The magnetization curve of the spin-(1, ½, 1, 1) Heisenberg chain with bond pattern J, J, J′, J′

Each cell n ∈ ℤ has spins aₙ, bₙ, cₙ and dₙ of lengths 1, ½, 1 and 1 (ħ = 1), and

H = H₀ − h Sᶻ_total, with H₀ = Σₙ [aₙ·bₙ + bₙ·cₙ + 0.75 (cₙ·dₙ + dₙ·aₙ₊₁)].

Bound M, the ground state's Sᶻ per cell, for h ≥ 0.

Bounds on energies, M and h are rounded outwards (lower ones down, upper ones up). Widths come from the printed bounds.

Let e(h) be the ground-state energy per cell. At h = 0.75, the translates of

K = 0.5 a₁·b₁ + 0.5 a₂·b₂ + b₁·c₁ + 0.75 c₁·d₁ + 0.75 d₁·a₂ − 0.75 aᶻ₂ − 0.5 bᶻ₁ − 0.25 bᶻ₂ − 0.75 cᶻ₁ − 0.75 dᶻ₁

add up to H. The lowest sectors of K begin at −3.728 for total Sᶻ = −1 (61 states), −3.988 for 0 (70), −4.0372 for 1 (61) and −3.890 for 2 (40). So e(0.75) ≥ −4.038.

Below, L ≤ e comes in the same way from clusters of up to seven spins, with the best added operator that cancels between translates. These are separate certificates, which are not printed, and L(0.75) = −3.975 improves on the bound from K. A matrix-product state with ⟨H₀⟩ ≤ ε and magnetization m (both rounded safely) gives e ≤ U = ε − hm, rounded up. Reversing all spins shows that M ≥ 0 for h > 0. A ground state at h is a trial state at h′, so (h′ − h)M ≤ U(h) − L(h′), and the best h′ on each side gives the last column. A cluster certificate proves M = 3.5 for h > 3.001.

h | ε | m | U | L | proved M
0 | −3.5763 | 0.5 | −3.5763 | −3.66 | within ±0.54
0.25 | −3.5763 | 0.5 | −3.7013 | −3.733 | 0.16 to 0.55
0.5 | −3.5763 | 0.5 | −3.8263 | −3.848 | 0.37 to 0.60
0.75 | −3.5763 | 0.5 | −3.9513 | −3.975 | 0.43 to 0.74
1 | −3.3396 | 0.7529 | −4.0925 | −4.136 | 0.48 to 1.11
1.25 | −2.9757 | 1.077 | −4.3219 | −4.368 | 0.74 to 1.43
1.5 | −2.4661 | 1.4452 | −4.6339 | −4.678 | 1.06 to 1.71
1.75 | −2.1221 | 1.653 | −5.0148 | −5.061 | 1.34 to 2.02
2 | −1.5053 | 1.9827 | −5.4707 | −5.518 | 1.63 to 2.29
2.25 | −0.8498 | 2.2909 | −6.0043 | −6.042 | 1.94 to 2.54
2.5 | −0.3675 | 2.5 | −6.6175 | −6.643 | 2.30 to 2.63
2.75 | 0.225 | 2.719 | −7.2522 | −7.274 | 2.43 to 3.00
3 | 2.5 | 3.49999 | −7.99997 | −8.00001 | 2.90 to 3.5
3.25 | 2.5 | 3.5 | −8.875 | −8.875 | 3.5

The trial states stay at m ≈ 1/2 (1/7 of saturation) from h = 0 to 0.75, but with U − L up to 0.0837 there, M is held only loosely. The trial state at h = 0 has, averaged over n, ⟨aᶻₙ⟩ = 0.614, ⟨bᶻₙ⟩ = −0.244, ⟨cᶻₙ⟩ = 0.614, ⟨dᶻₙ⟩ = −0.484, ⟨aₙ·bₙ⟩ = −0.704, ⟨bₙ·cₙ⟩ = −0.704, ⟨cₙ·dₙ⟩ = −1.446 and ⟨dₙ·aₙ₊₁⟩ = −1.446.

At h = 0.5, the rows 0.25 and 0.75 give (−3.733 + 3.8263)/0.25 ≤ M ≤ (−3.8263 + 3.975)/0.25. That interval depends on the cluster (a run of sites in the order a₁, b₁, c₁, d₁, a₂, …) as follows.

best of up to three clusters of each length, by the sum of both L | L(0.25) | L(0.75) | M(0.5) | width, as a part of saturation | time
a₁…a₂ | −3.828 | −4.195 | 0 to 1.48 | 42% | 0.2 s
c₁…d₂ | −3.762 | −4.001 | 0.25 to 0.70 | 13% | 0.6 s
first table (up to 7 spins) | −3.733 | −3.975 | 0.37 to 0.60 | 6.6% | 3 s

The rounded table can't prove an exactly flat plateau, but it limits how wide one can be. A state of magnetization M has ⟨H₀⟩ ≥ L + hM for every row of the first table. To be a ground state it must lie at or below every trial energy, which is possible only between the fields listed here for chosen values of M.

M | ⟨H₀⟩ ≥ | lowest h | highest h
1/2 | −3.598 | 0 | (−3.3396 + 3.598)/(0.7529 − 0.5) ≤ 1.03
3/2 | −2.428 | (−2.428 + 2.9757)/(1.5 − 1.077) ≥ 1.29 | (−1.5053 + 2.428)/(1.9827 − 1.5) ≤ 1.92
5/2 | −0.393 | (−0.393 + 0.8498)/(2.5 − 2.2909) ≥ 2.18 | (0.225 + 0.393)/(2.719 − 2.5) ≤ 2.83